The spin of six strongly repelling electrons on a seven-site cluster with 13 bonds

The seven sites have one orbital each, and the 13 bonds are 1–2–3–4–5, 6–7, 1–3, 1–4, 1–5, 1–6, 1–7, 2–4, 2–7 and 3–6. The Hamiltonian is H = −t Σ hᵢⱼ + U Σ nᵢ↑nᵢ↓, where hᵢⱼ = Σσ (c†ᵢσ cⱼσ + h.c.) hops along a bond. Here t = 1, so energies are in units of t.

This finite Hubbard model holds six electrons, and E(S) is its lowest energy with total spin S. Which spin does the ground state have at large U, and from which U on can that be proved?

Each U that suffices for the proof is rounded up, as are bounds marked ≤. Ratios come from the printed numbers.

The one-electron levels are −3.98316, −1, −0.19947, 0, 1.46865, 1.71397 and 2. The fully polarized state fills the lowest six, for an energy of −2.0000 at any U. There is one hole, and the product of the matrix elements −t is negative around the loop through sites 1, 2 and 3, so Nagaoka's sign condition fails. Let T be the hopping, P project on states with no doubly occupied site, and Q = 1 − P. At U = ∞ only PTP is left.

S | multiplets in P | in Q | lowest of T | lowest of PTP
0 | 35 | 455 | −10.3653 | −2.9332
1 | 63 | 525 | −10.1658 | −2.9888
2 | 35 | 105 | −7.6971 | −2.7797
3 | 7 | 0 | −2.0000 | −2.0000

The triplet wins at U = ∞, and since that state feels no repulsion, its energy E* ≈ −2.9888 is an upper bound at every U. For another spin, let γ be the height of PTP above E*, and κ the depth of T below E*, so that Q(H − E*)Q ≥ U − κ. With B = QTP, the Schur complement shows that this spin lies above E* once U > κ + ‖B(PTP − E*)⁻¹B†‖, and more crudely once U > κ + ‖B‖²/γ. For S = 0 the crude value is about 7.3765 + 27.047/0.0556. Keeping all of QHQ gives the exact U at which the spin passes E*. Each value is rounded up and verified (0.2 s in all), and covers every larger U. S = 3 has no states in Q, and stays above E*.

S | κ | γ | ‖B‖² | U that suffices: crude | with the resolvent | with all of QHQ
0 | 7.3765 | 0.0556 | 27.047 | 494 | 484 | 475
2 | 4.7083 | 0.2091 | 17.477 | 88.3 | 85.8 | 80

So the ground state is a triplet for every U ≥ 475. The crude test asks for 1.04 times that, and the resolvent for 1.02 times. The triplet's own energy is lower at finite U, and an upper bound found at one U holds for all smaller U. Using it in place of E* extends the proof a step at a time.

from U | E(1) ≤ | first other spin to reach it | proved down to U
475 | −3.0373 | 0 | 254
254 | −3.0794 | 0 | 180
180 | −3.1166 | 0 | 144
144 | −3.1484 | 0 | 122
122 | −3.1770 | 0 | 108
108 | −3.2013 | 0 | 97.7
97.7 | −3.2235 | 0 | 90.1
90.1 | −3.2432 | 0 | 84.3

Together these prove S = 1 for all U ≥ 84.3, where we stop. Uncertified values of E(S) − E*, for the spins that depend on U, are:

U | S = 0 | S = 1 | S = 2
10 | −2.152 | −2.038 | −1.289
20 | −1.172 | −1.100 | −0.596
50 | −0.461 | −0.455 | −0.123
100 | −0.206 | −0.229 | 0.042
200 | −0.076 | −0.115 | 0.125
500 | 0.003 | −0.046 | 0.175
1000 | 0.029 | −0.023 | 0.192

Other electron numbers N < 7 go the same way.

N | E* | other S | κ | γ | ‖B‖² | U with the resolvent | with all of QHQ
2 | −6.4330 (S = 0) | 1 | −1.4498 | 1.4498 | 0.00 | 0 | 0
3 | −6.7585 (S = 1/2) | 3/2 | −1.5759 | 1.5759 | 0.00 | 0 | 0
4 | −6.1617 (S = 0) | 1 | 3.0041 | 0.0506 | 19.16 | 323 | 316
4 | the same | 2 | −0.9791 | 0.9791 | 0.00 | 0 | 0
5 | −5.0930 (S = 3/2) | 1/2 | 5.0728 | 0.0976 | 24.39 | 235 | 227
5 | the same | 5/2 | −1.3790 | 1.3790 | 0.00 | 0 | 0